Exactly solvable pieces for the SU(3) Heisenberg model on a bond-depleted square lattice, J = (1/3, 1)

SU(3) spins, each with three colours, sit on an infinite square lattice with 1/4 of its bonds removed. Its 2D cell has eight sites (A1 to A4, B1 to B4), and A3(1,0) is A3 shifted by (1,0) cells. Each cell's twelve bonds form two symmetry classes:
class 1, J₁ = 1/3: A1–B1, A1–B4, A2–B2, A2–B3, A3–B2, A3–B3, A4–B1, A4–B4 (making squares)
class 2, J₂ = 1: A1–A2, A1–A3(1,0), A2–A4(0,1), A3–A4(−1,1) (making squares)
H = Σ J Pᵢⱼ counts each bond once, and Pᵢⱼ swaps two sites' colours. Bound the ground-state energy per site, e.

Decimal bounds are rounded outwards (lower ones down, upper ones up). Gaps and percentages come from the printed numbers.

Let pₖ be the mean of ⟨P⟩ over class k. The classes have 1 and 1/2 bonds per site, so e = (1/3)p₁ + (1/2)p₂. An operator inequality on a small piece, averaged over its symmetry copies, constrains p₁ and p₂ in any state. Minimizing e under such constraints gives a lower bound. A piece's sites are numbered as listed. The sum C of all swaps within a set equals Σ (column − row) over the boxes of its Young diagram, which has at most three rows, and subsets' diagrams combine by the Littlewood–Richardson rule. Diagrams are given by row lengths, in the order of the C terms.

Single bonds allow −1 ≤ p₁, p₂ ≤ 1, so e ≥ −5/6, with the optimum p = (−1, −1).

Stars.
(a) On the three-arm star {A1, A2, B1, A3(1,0)}, P₁₂+P₁₃+P₁₄ = C(1…4) − C(2…4) has minimum −2, at [2,1,1] [2,1] (C = −2, 0), and next −1, at [3,1] [3] (C = 2, 3). Its bonds 1–3 (class 1) and 1–2, 1–4 (class 2) give p₁ + 2p₂ ≥ −2, which the last optimum's −3 violates.
(b) On the four-arm star {A1, A2, B1, B4, A3(1,0)}, P₁₂+P₁₃+P₁₄+P₁₅ = C(1…5) − C(2…5) has minimum −2, at [2,2,1] [2,2] (C = −2, 0) and [3,1,1] [3,1] (C = 0, 2), and next −1, at [4,1] [4] (C = 5, 6). Its bonds 1–3, 1–4 (class 1) and 1–2, 1–5 (class 2) give 2p₁ + 2p₂ ≥ −2, which the last optimum's −4 violates.
By (a) and (b), e = (1/6)(p₁ + 2p₂) + (1/12)(2p₁ + 2p₂) ≥ −1/3 − 1/6 = −1/2, now at p = (0, −1).

Complete multipartite pieces.
(c) On the square {A1, A4(0,1), A2, A3(1,0)} (opposite corners first), P₁₃+P₁₄+P₂₃+P₂₄ = C(1…4) − C(3,4) − C(1,2) has minimum −2, at [2,1,1] [2] [1,1] (C = −2, 1, −1) and [2,2] [2] [2] (C = 0, 1, 1), up to swapping like groups of sites, and next 0, for example at [2,1,1] [1,1] [1,1] (C = −2, −1, −1). Its four bonds of class 2 give 4p₂ ≥ −2, which the last optimum's −4 violates.
By (b) and (c), e = (1/6)(2p₁ + 2p₂) + (1/24)(4p₂) ≥ −1/3 − 1/12 = −5/12, now at p = (−1/2, −1/2).

Trial states give upper bounds.
A group of n sites, antisymmetrized in n colours, has P = −1 inside. Between groups of n and m sites with s colours in common, ⟨P⟩ = s/(nm).
Colour {A1, A2} with 1,2, {A3, A4(−1,1)} with 1,2, {B1} with 3, {B2} with 3, {B3} with 3, {B4} with 3, {A1(0,1), A2(0,1)} with 1,3, {A3(0,1), A4(−1,2)} with 1,3, {B1(0,1)} with 2, {B2(0,1)} with 2, {B3(0,1)} with 2 and {B4(0,1)} with 2, and repeat by (1,1) and (1,−1). Then p₁ = 0 and p₂ = (4 × (−1) + 4 × 1/4)/8 = −3/8, so e ≤ −3/16 = −0.1875.
Colour {A1, A2, A3(1,0)} with 1,2,3, {A4, B1, B4} with 1,2,3, {B2} with 1 and {B3} with 1, and repeat in every cell. Then p₁ = (2 × (−1) + 6 × 1/3)/8 = 0 and p₂ = (2 × (−1) + 2 × 1/3)/4 = −1/3, so e ≤ −1/6 < −0.1666.
Random colours have e = 5/18, and the first state gains 67/144 on that.

Each row keeps the pieces above it, except in the last column. Gaps run from the exact fractions above to the −3/16 of the first state, relative to that gain.
pieces added | inequalities kept for these pieces (the strongest for each left side) | e ≥ | gap | e ≥ from these and single bonds
single bonds | 4 | −0.8334 | 139% | −0.8334
stars | 5 | −0.5000 | 67% | −0.5000
complete multipartite pieces | 2 | −0.4167 | 49% | −0.4167
The last column also rests on:
  4p₁ ≥ −2, from equal weights on the square {A1, A4, B1, B4} (opposite corners first)
  for complete multipartite pieces, e = (1/12)(4p₁) + (1/8)(4p₂) ≥ −1/6 − 1/4 = −5/12
Of the inequalities kept in all rows together, three aren't printed above, as no bound in the table needs them.

So −0.4167 ≤ e ≤ −0.1875. The first state leaves slack 5/4 in (b) and 1/2 in (c). Multiplied by 1/6 and 1/24, that is 91% and 9% of the gap of 11/48. With e ≤ −3/16, single bonds and the lettered inequalities force p₁ ≤ 0.188; −0.500 ≤ p₂ ≤ 0.292.

With unweighted pieces alone, the bound depends on the number of colours as follows:
colours | inequalities that decide | e ≥
2 | p₁ + 2p₂ ≥ −1 (three-arm star); 2p₁ + 2p₂ ≥ −1 (four-arm star) | −1/4
3 | 2p₁ + 2p₂ ≥ −2 (four-arm star); 4p₂ ≥ −2 (square) | −5/12
4 | p₂ ≥ −1 (bond); 2p₁ + 2p₂ ≥ −3 (four-arm star) | −2/3
5, 6 or 8 | p₁ ≥ −1 (bond); p₂ ≥ −1 (bond) | −5/6